Jaynes–Cummings–Hubbard model on the square-kagome lattice at filling 1/2

Each site of the infinite square-kagome lattice (a square array of squares of A sites, whose facing sides form triangles with a shared tip B) holds any number of photons a, and one two-level atom with lowering operator σ, so that n = a†a + σ†σ counts excitations. An A site (2/3 of all) has 2 square bonds and 2 tip bonds, and a B site has 4 tip bonds.
H = −Σ_square K_ij − Σ_tip K_ij + Σ u_i, with K_ij = a_i†a_j + h.c. and u = −8σ†σ − 16(a†σ + σ†a).
Bound e, the lowest energy per site at mean density ⟨n⟩ = 1/2.

Bounds and percentage ranges are rounded outwards (lower ends down, upper ends up), and the tail's coefficients down. Gaps and other percentages come from the printed numbers.

Anderson's bound writes H as a sum of overlapping cluster Hamiltonians h, each at least its lowest level. A chemical potential handles the density: replacing u by v = u + 20n shifts e by 10. Each h conserves N = Σ n, so small N can be diagonalized (levels at or near the minimum are rounded down, to certified floors). For the tail of large N, h is bounded by a sum of one-site floors, since ±K_ij ≤ n_i + n_j, and a tangent to the lower polariton, −4 − √(16 + 256n), gives u ≥ −2025/148 − (256/37)n.
A square bond has h = −K₁₂ + ¼(v₁ + v₂). On |σ, σ⟩, |a, σ⟩, |a, a⟩, |aσ, 0⟩, |a², 0⟩ (symmetrized) it is [6, −4√2, 0, 0, 0; −4√2, 8, −4√2, −1, 0; 0, −4√2, 10, 0, −2; 0, −1, 0, 8, −4√2; 0, 0, −2, −4√2, 10]. For N = 0…2 the lowest levels are 0, −0.5312, −0.529. For whole n the floor is (84/37)n − 3.4207 ≥ 2.2n − 3.4207 on each end, so h ≥ 2.2N − 6.8414, which is at least −0.2414 from N = 3 on.
A tip bond, from A to B, has h = −K₁₂ + ¼v₁ + ¼v₂. For N = 0…2 the lowest levels are 0, −0.5312, −0.529. For whole n the floor is (84/37)n − 3.4207 ≥ 2.2n − 3.4207 on A and (84/37)n − 3.4207 ≥ 2.2n − 3.4207 on B, so h ≥ 2.2N − 6.8414, which is at least −0.2414 from N = 3 on.
So e ≥ −10 + 2/3 × (−0.5312) + 4/3 × (−0.5312) ≥ −11.063.

Trial states bound e from above. The best Gutzwiller product of one-site states that was found has probabilities P(0), P(1), … ≈ 0.507, 0.486, 0.007, <0.001, … with |⟨a⟩| = 0.39 and |⟨σ⟩| = 0.41 on A, and 0.507, 0.486, 0.007, <0.001, … with |⟨a⟩| = 0.39 and |⟨σ⟩| = 0.41 on B. From its unrounded amplitudes, on-site energy −10.122 and hopping −0.608 give e ≤ −10.730. Products of clusters of 2 sites, holding 1/4 of the square bonds and 1/4 of the tip bonds, give −10.738. Those of 3 sites, holding 1/2 of the square bonds and 1/2 of the tip bonds, give −10.749.

In the table, a cluster's bonds first have equal weights within a class, each with its share of its ends. Then each u, n and bond gets its own weight. The chemical potential is optimized for every entry. Sectors up to the listed N (lower for a row's smaller clusters) are certified one by one, on symmetric states, which hold the lowest level by Perron–Frobenius. A star is all the bonds at one site. A star's rim is the bonds among its tips. Gaps from the reweighted bounds to −10.749 are relative to T = 0.623, the size of the hopping energy in the cluster product.
clusters | sites | N ≤ | states in the largest sector | e ≥ (equal) | e ≥ (reweighted) | gap | seconds
bonds | 2, 2 | 18 | 72 | −11.063 | −11.063 | 50% | 0.1
pairs of adjacent bonds of one class | 3, 3, 3 | 5 | 56 | −10.891 | −10.891 | 23% | 0.3
triangles | 3 | 5 | 56 | −10.875 | −10.875 | 20% | 0.06
4-rings + tip bonds | 4, 2 | 6 | 99 | −11.004 | −11.003 | 41% | 0.2
stars | 5, 5 | 15 | 19592 | −10.835 | −10.834 | 14% | 6
stars with their rims | 5, 5 | 9 | 4686 | −10.840 | −10.832 | 13% | 1

Once averaged over the lattice's symmetries, a state has the same ⟨n⟩, ⟨u⟩ and ⟨K⟩ throughout each class, and reweighting exploits that. The optimum of the equally weighted stars with their rims has these uncertified averages:
part | averages | its best share of the class's u or K
α: 1 A site of degree 4 | ⟨n⟩ = 0.51, ⟨u⟩ = −10.29 | 0.44
β: 2 A sites of degree 2 | ⟨n⟩ = 0.52, ⟨u⟩ = −10.55 | 0.28
γ: 2 B sites of degree 2 | ⟨n⟩ = 0.52, ⟨u⟩ = −10.55 | 0.55
2 square bonds α–β | ⟨K⟩ = 0.35 | 0.90
2 tip bonds α–γ | ⟨K⟩ = 0.35 | 0.45
2 tip bonds β–γ | ⟨K⟩ = 0.39 | 0.10
δ: 1 B site of degree 4 | ⟨n⟩ = 0.48, ⟨u⟩ = −9.80 | 0.45
ε: 4 A sites of degree 2 | ⟨n⟩ = 0.48, ⟨u⟩ = −9.80 | 0.28
4 tip bonds δ–ε | ⟨K⟩ = 0.34 | 0.45
2 square bonds ε–ε | ⟨K⟩ = 0.37 | 0.10
After reweighting, ⟨u⟩ = −10.13 on A sites, ⟨u⟩ = −10.13 on B sites, ⟨K⟩ = 0.35 on square bonds and ⟨K⟩ = 0.35 on tip bonds. Leaving the weights of n, of u or of the bonds unoptimized gives −10.836, −10.836 or −10.840. With all weights free, also making equivalent sites agree on every P(n) up to n = 4 adds nothing visible. Thus −10.832 ≤ e ≤ −10.749, and the Gutzwiller bound is too high by 3.0% to 17% of T.

With the hopping scaled by s, using reweighted stars with their rims:
s | e ≥ | Gutzwiller e ≤
1/4 | −10.370 | −10.346
1/2 | −10.509 | −10.459
3/4 | −10.663 | −10.587
5/4 | −11.016 | −10.891
3/2 | −11.214 | −11.070
2 | −11.653 | −11.483
As e is concave in s, the true hopping energy at s = 1 is at least (−11.653 + 10.749)/1 = −0.904 and at most (−10.749 + 10.37)/0.75 < −0.505.